Weighted Anderson clusters for the spin-½ Heisenberg cross-coupled ladder with four-spin exchange

Each cell n ∈ ℤ has spins aₙ and bₙ of length ½ (ħ = 1), and

H = Σₙ [aₙ·aₙ₊₁ + bₙ·bₙ₊₁ + 0.5 aₙ·bₙ + 0.25 (aₙ·bₙ₊₁ + bₙ·aₙ₊₁) − 2 (aₙ·aₙ₊₁)(bₙ·bₙ₊₁)].

Bound the ground-state energy per cell, e, by sharing each coupling among its copies in a finite cluster, equally and then optimally.

Gaps come from the printed, rounded bounds.

If the translates of K add up to H, then e is at least K's lowest level. All bounds are verified and rounded outwards. On the consecutive sites a₁, b₁, a₂, b₂ (written a₁…b₂), equal shares give

K = a₁·a₂ + b₁·b₂ + (1/4) (a₁·b₁ + a₂·b₂ + a₁·b₂ + b₁·a₂) − 2 (a₁·a₂)(b₁·b₂).

For total spin 0, with a₁ + b₁ of length 0 or 1, the matrix is [[−3/4, −5√3/8], [−5√3/8, −2]]. The sectors of K begin at −2.625 for total spin 0 (2 multiplets), −0.125 for 1 (3) and 0.625 for 2 (1). So e ≥ −2.625.

On a₁…a₃, equal shares give

K = (1/2) (a₁·a₂ + a₂·a₃) + b₁·b₂ + (1/4) (a₁·b₁ + a₂·b₂ + a₁·b₂) + (1/8) (b₁·a₂ + b₂·a₃) − 2 (a₁·a₂)(b₁·b₂).

The sectors of K begin at −2.2785 for total spin ½ (5 multiplets), −0.147 for 3/2 (4) and 0.625 for 5/2 (1). So e ≥ −2.279.

The lowest multiplet has ⟨a₁·a₂⟩ = −0.74 and ⟨a₂·a₃⟩ = −0.11; ⟨b₁·a₂⟩ = 0.018 and ⟨b₂·a₃⟩ = −0.015. To first order, moving part of a positive coupling to a copy with a higher mean raises the level. Optimizing and rounding gives

K = −0.25 a₁·a₂ + 1.25 a₂·a₃ + b₁·b₂ + 0.25 a₁·b₁ + 0.25 a₂·b₂ + 0.25 a₁·b₂ + 0.25 b₁·a₂ − 2 (a₁·a₂)(b₁·b₂).

The sectors of K begin at −2 for total spin ½, −0.639 for 3/2 and 0.625 for 5/2. So e ≥ −2.

Matrix-product states of bond dimension χ give e ≤ −0.944 (χ = 2), −1.383 (χ = 4), −1.406 (χ = 8), −1.420 (χ = 16) and −1.422 (χ = 32 to 48). For 13 of the 21 clusters tried, picked by their results, the table has the lower bound with equal shares, that level's total spin, and the bound with optimized shares. A gap is the distance to −1.422 as a fraction of |e| ≈ 1.422.

cluster | spins | states | equal shares | total spin | gap | optimized | gap | time
a₁…b₂ | 4 | 16 | −2.625 | 0 | 85% | −2.625 | 85% | 0.01 s
a₁…a₃ | 5 | 32 | −2.279 | ½ | 60% | −2 | 41% | 0.02 s
a₁…b₃ | 6 | 64 | −1.678 | 0 | 18% | −1.596 | 12% | 0.02 s
a₁…a₄ | 7 | 128 | −1.626 | ½ | 14% | −1.596 | 12% | 0.05 s
b₁…a₅ | 8 | 256 | −1.613 | 0 | 13% | −1.596 | 12% | 0.1 s
a₁…a₅ | 9 | 512 | −1.700 | ½ | 20% | −1.528 | 7.5% | 0.3 s
a₁…b₅ | 10 | 1024 | −1.595 | 0 | 12% | −1.482 | 4.2% | 0.5 s
a₁…a₆ | 11 | 2048 | −1.550 | ½ | 9.0% | −1.482 | 4.2% | 2 s
b₁…b₆ | 11 | 2048 | −1.550 | ½ | 9.0% | −1.482 | 4.2% | 2 s
b₁…a₇ | 12 | 4096 | −1.521 | 0 | 7.0% | −1.482 (unconverged) | 4.2% | 9 s
a₁…a₇ | 13 | 8192 | −1.585 | ½ | 11% | −1.464 | 3.0% | 12 s
a₁…b₇ | 14 | 16384 | −1.553 | 0 | 9.2% | −1.449 | 1.9% | 11 s
b₁…a₈ | 14 | 16384 | −1.524 | 0 | 7.2% | −1.452 | 2.1% | 11 s

So −1.449 ≤ e ≤ −1.422. The lower bound comes from the row a₁…b₇, by a separate certificate that is not printed. Optimized, a₁…b₅ already beats the −1.521 of twelve spins with equal shares. On b₁…b₆ optimizing gains 0.068. With the rest kept equal, reweighting aₙ·aₙ₊₁ and bₙ·bₙ₊₁ alone recovers 63% of the unrounded gain; aₙ·bₙ alone, 12%; aₙ·bₙ₊₁ and bₙ·aₙ₊₁ alone, 6%; (aₙ·aₙ₊₁)(bₙ·bₙ₊₁) alone, 64% (separate gains need not add up).

On a₁…b₇, the rounded shares below, listed from left to right, prove e ≥ −1.452. This cluster's −1.449 in the table above uses the shares before rounding. At the optimum, some state of the lowest level gives all copies of a term one mean. The means are uncertified.

term | copies' means at equal shares | new shares | common mean at the optimum | trial state
aₙ·aₙ₊₁ | −0.61, −0.26, −0.43, −0.43, −0.26, −0.61 | 0.08, 0.17, 0.25, 0.25, 0.17, 0.08 | −0.417 | −0.396
bₙ·bₙ₊₁ | −0.61, −0.26, −0.43, −0.43, −0.26, −0.61 | 0.08, 0.17, 0.25, 0.25, 0.17, 0.08 | −0.417 | −0.396
aₙ·bₙ | −0.26, −0.15, −0.34, −0.18, −0.34, −0.15, −0.26 | −0.01, 0.08, 0.1, 0.16, 0.1, 0.08, −0.01 | −0.127 | −0.225
aₙ·bₙ₊₁ | 0.13, 0.10, 0.14, 0.14, 0.10, 0.13 | 0.02, 0.05, 0.06, 0.05, 0.05, 0.02 | 0.062 | 0.113
bₙ·aₙ₊₁ | 0.13, 0.10, 0.14, 0.14, 0.10, 0.13 | 0.02, 0.05, 0.05, 0.06, 0.05, 0.02 | 0.062 | 0.113
(aₙ·aₙ₊₁)(bₙ·bₙ₊₁) | 0.45, 0.18, 0.31, 0.31, 0.18, 0.45 | −0.14, −0.36, −0.5, −0.5, −0.36, −0.14 | 0.292 | 0.287

Periodic rings have the uncertified energies per cell −1.4811 for 6 cells (below [−1.449, −1.422]), −1.4048 for 7 (above) and −1.4481 for 8 (inside).

With coupling J on (aₙ·aₙ₊₁)(bₙ·bₙ₊₁), the cluster a₁…a₃ has these rounded best shares. The upper bounds use χ ≤ 16.

J | equal-share bound | shares of aₙ·aₙ₊₁ | aₙ·bₙ | bₙ·aₙ₊₁ | e ≥ | e ≤
−0.5 | −1.477 | 0.3, 0.7 | 0.25, 0.25 | 0.3, −0.05 | −1.438 | −1.008
−1 | −1.735 | 0.125, 0.875 | 0.25, 0.25 | 0.25, 0 | −1.625 | −1.140
−3 | −2.833 | −0.625, 1.625 | 0.25, 0.25 | 0.25, 0 | −2.375 | −1.710
−4 | −3.391 | −1, 2 | 0.25, 0.25 | 0.25, 0 | −2.75 | −2.006